Local energies of the spin-1 Heisenberg dimerized J₁–J₂ chain with single-ion anisotropy

Each cell n ∈ ℤ has spins aₙ and bₙ of length 1 (ħ = 1), and

H = Σₙ [aₙ·bₙ + 0.5 bₙ·aₙ₊₁ + 2 (aₙ·aₙ₊₁ + bₙ·bₙ₊₁) + (aᶻₙ)² + (bᶻₙ)²].

Bound the ground-state energy per cell, e, by Barta's inequality with Jastrow functions.

Bounds are rounded outwards (lower ones down, upper ones up). Gaps come from the printed bounds.

No pattern of turns by π about z, repeating every one or two cells, makes all off-diagonal elements negative. So replace each by minus its size, which gives an energy e′ ≤ e. The gaps below include e − e′. The ground state is then nonnegative, so for any ψ > 0, e′ is an average of the local energy Hψ/ψ per cell over configurations, and at least its minimum. For spins of length s and z component m, put ψ = φ Π √binomial(2s, s + m). A step from m to m ± 1 then contributes s ∓ m in place of a square root. A pattern lists the sites in the order a₁, b₁, a₂, … and repeats. In patterns, +, 0 and − are m = 1, 0 and −1.

For φ = 1 the local energy is 7.5 on ++, −0.5 on +0, 1.5 on +−, −5.5 on 00, −10.5 on ++−−, −8.5 on +0−+ and −12.5 on +−−+, and a search of all patterns finds nothing lower than −12.5.

For φ = Πₙ u^((aᶻₙ)² + (bᶻₙ)²), lowering aᶻₙ and raising bᶻₙ multiplies φ by u^(−2aᶻₙ + 2bᶻₙ + 2); lowering bᶻₙ and raising aᶻₙ₊₁, by u^(−2bᶻₙ + 2aᶻₙ₊₁ + 2); lowering aᶻₙ and raising aᶻₙ₊₁, by u^(−2aᶻₙ + 2aᶻₙ₊₁ + 2); lowering bᶻₙ and raising bᶻₙ₊₁, by u^(−2bᶻₙ + 2bᶻₙ₊₁ + 2) (with the values before the move).

pattern | local energy | at u = 5/4
++ | 7.5 | 7.5000
+0 | 1.5 − 2u² | −1.6250
+− | 4.5 − 3u⁻² | 2.5800
00 | −5.5u² | −8.5938
+0−0 | −2.5 − 4u⁻² − 2u² | −8.1850
+−−+ | −2.5 − 10u⁻² | −8.9000

Each piece of the local energy depends on at most three consecutive spins, so a configuration is a path through overlapping words, and the lowest is a cycle. The table shows a few, including the lowest from a search of them all, the pattern +−−+, so e ≥ −8.9.

For φ = Πₙ u^((aᶻₙ)² + (bᶻₙ)²) v^(aᶻₙbᶻₙ) w^(bᶻₙaᶻₙ₊₁), lowering aᶻₙ and raising bᶻₙ multiplies φ by u^(−2aᶻₙ + 2bᶻₙ + 2) v^(aᶻₙ − bᶻₙ − 1) w^(−bᶻₙ₋₁ + aᶻₙ₊₁); lowering bᶻₙ and raising aᶻₙ₊₁, by u^(−2bᶻₙ + 2aᶻₙ₊₁ + 2) v^(−aᶻₙ + bᶻₙ₊₁) w^(bᶻₙ − aᶻₙ₊₁ − 1); lowering aᶻₙ and raising aᶻₙ₊₁, by u^(−2aᶻₙ + 2aᶻₙ₊₁ + 2) v^(−bᶻₙ + bᶻₙ₊₁) w^(−bᶻₙ₋₁ + bᶻₙ); lowering bᶻₙ and raising bᶻₙ₊₁, by u^(−2bᶻₙ + 2bᶻₙ₊₁ + 2) v^(−aᶻₙ + aᶻₙ₊₁) w^(−aᶻₙ₊₁ + aᶻₙ₊₂).

pattern | local energy | at u = 21/17, v = 15/13, w = 16/13
++ | 7.5 | 7.5000
+0 | 3 − w − 0.5v − 2u² | −1.8596
+− | 4.5 − 2u⁻²vw² − u⁻²v²w | 1.1354
00 | −u²v⁻¹ − 0.5u²w⁻¹ − 4u² | −8.0462
++−− | −1.5 − u⁻²v⁻²w − 8u⁻²v⁻²w² | −8.0708
+−−+ | −2.5 − 2u⁻²vw⁻² − 8u⁻²v²w⁻² | −8.10613

With words of five spins, the search finds no cycle below the pattern +−−+, so e ≥ −8.1062.

For φ = Πₙ u^((aᶻₙ)² + (bᶻₙ)²) v^(aᶻₙbᶻₙ) w^(aᶻₙaᶻₙ₊₁ + bᶻₙbᶻₙ₊₁) t^(bᶻₙaᶻₙ₊₁):

pattern | local energy | at u = 13/14, v = 13/15, w = 8/11, t = 14/15
++ | 7.5 | 7.5000
+0 | 3 − w⁻²t − 0.5vw⁻² − 2u²w⁻¹ | −1.9550
+− | 4.5 − 2u⁻²vw⁻⁴t² − u⁻²v²w⁻⁴t | −4.6656
00 | −u²v⁻¹ − 4u²w⁻¹ − 0.5u²t⁻¹ | −6.1992
+−−+ | −2.5 − 2u⁻²vw⁴t⁻² − 8u⁻²v²w³t⁻² | −6.2230
++00−− | 0.5 − (8/3)u⁻²v⁻²wt − (1/3)(u⁻²v⁻²w²t + v⁻¹w) − (4/3)(v⁻¹t⁻¹ + v⁻¹t²) − (1/6)(u²v⁻¹t⁻² + u²v⁻¹t²) | −6.1520
++++−−−− | 3 − 4u⁻²v⁻²w⁻¹ − 0.5u⁻²v⁻²t | −6.2129
+0−+−0+− | −2u⁻²vw⁻¹t − 1.5u⁻²vt − w⁻¹t² − v²w⁻¹ | −6.2176
+++−−−0+++−−−0 | 25/14 − (8/7)(u⁻²v⁻² + u⁻²v⁻¹w⁻¹t⁻¹ + u⁻²t⁻²) − (1/7)u⁻²v⁻²t − (2/7)u⁻²vt⁻² − (5/7)v⁻² − (6/7)t⁻² | −6.22404

With words of seven spins, the search finds no cycle below the pattern +++−−−0+++−−−0, so e ≥ −6.2241.

A matrix-product state of bond dimension 32 gives e ≤ −4.772. Each row below optimizes one factor for every product of z components of its type and of even degree. Distances count places in the order above. The factors printed above were simplified, so a row of the same type can do better. A gap is the distance to −4.772 as a fraction of that bound's depth below the infinite-temperature energy of 4/3.

products | factors | e ≥ | gap | some lowest patterns | time
one site | 2 | −8.771 | 66% | 00, +−−+ | 0.01 s
pairs, distance ≤ 1 | 4 | −8.072 | 54% | 00, ++−−, +−−+ | 0.02 s
pairs, distance ≤ 2 | 6 | −6.202 | 23% | 00, +−−+, ++00−− | 0.09 s
pairs, distance ≤ 3 | 8 | −6.194 | 23% | 00, ++−−, +−−+ | 0.7 s
degree ≤ 4, distance ≤ 1 | 6 | −8.016 | 53% | 00, ++−−, +0−0 | 0.03 s
degree ≤ 4, distance ≤ 2 | 16 | −6.154 | 23% | 00, ++−−, +0−0 | 0.2 s

So local energies and that state give −6.154 ≤ e ≤ −4.772. The lower bound comes from the optimized factors of the row “degree ≤ 4, distance ≤ 2”, by a separate certificate that is not printed. For comparison, locally translation-invariant density matrices on six spins give e ≥ −5.094 (1 s), a gap of 0.322, which is 4.3 times narrower than the 1.382 of local energies. Altogether, with those density matrices, −5.094 ≤ e ≤ −4.772.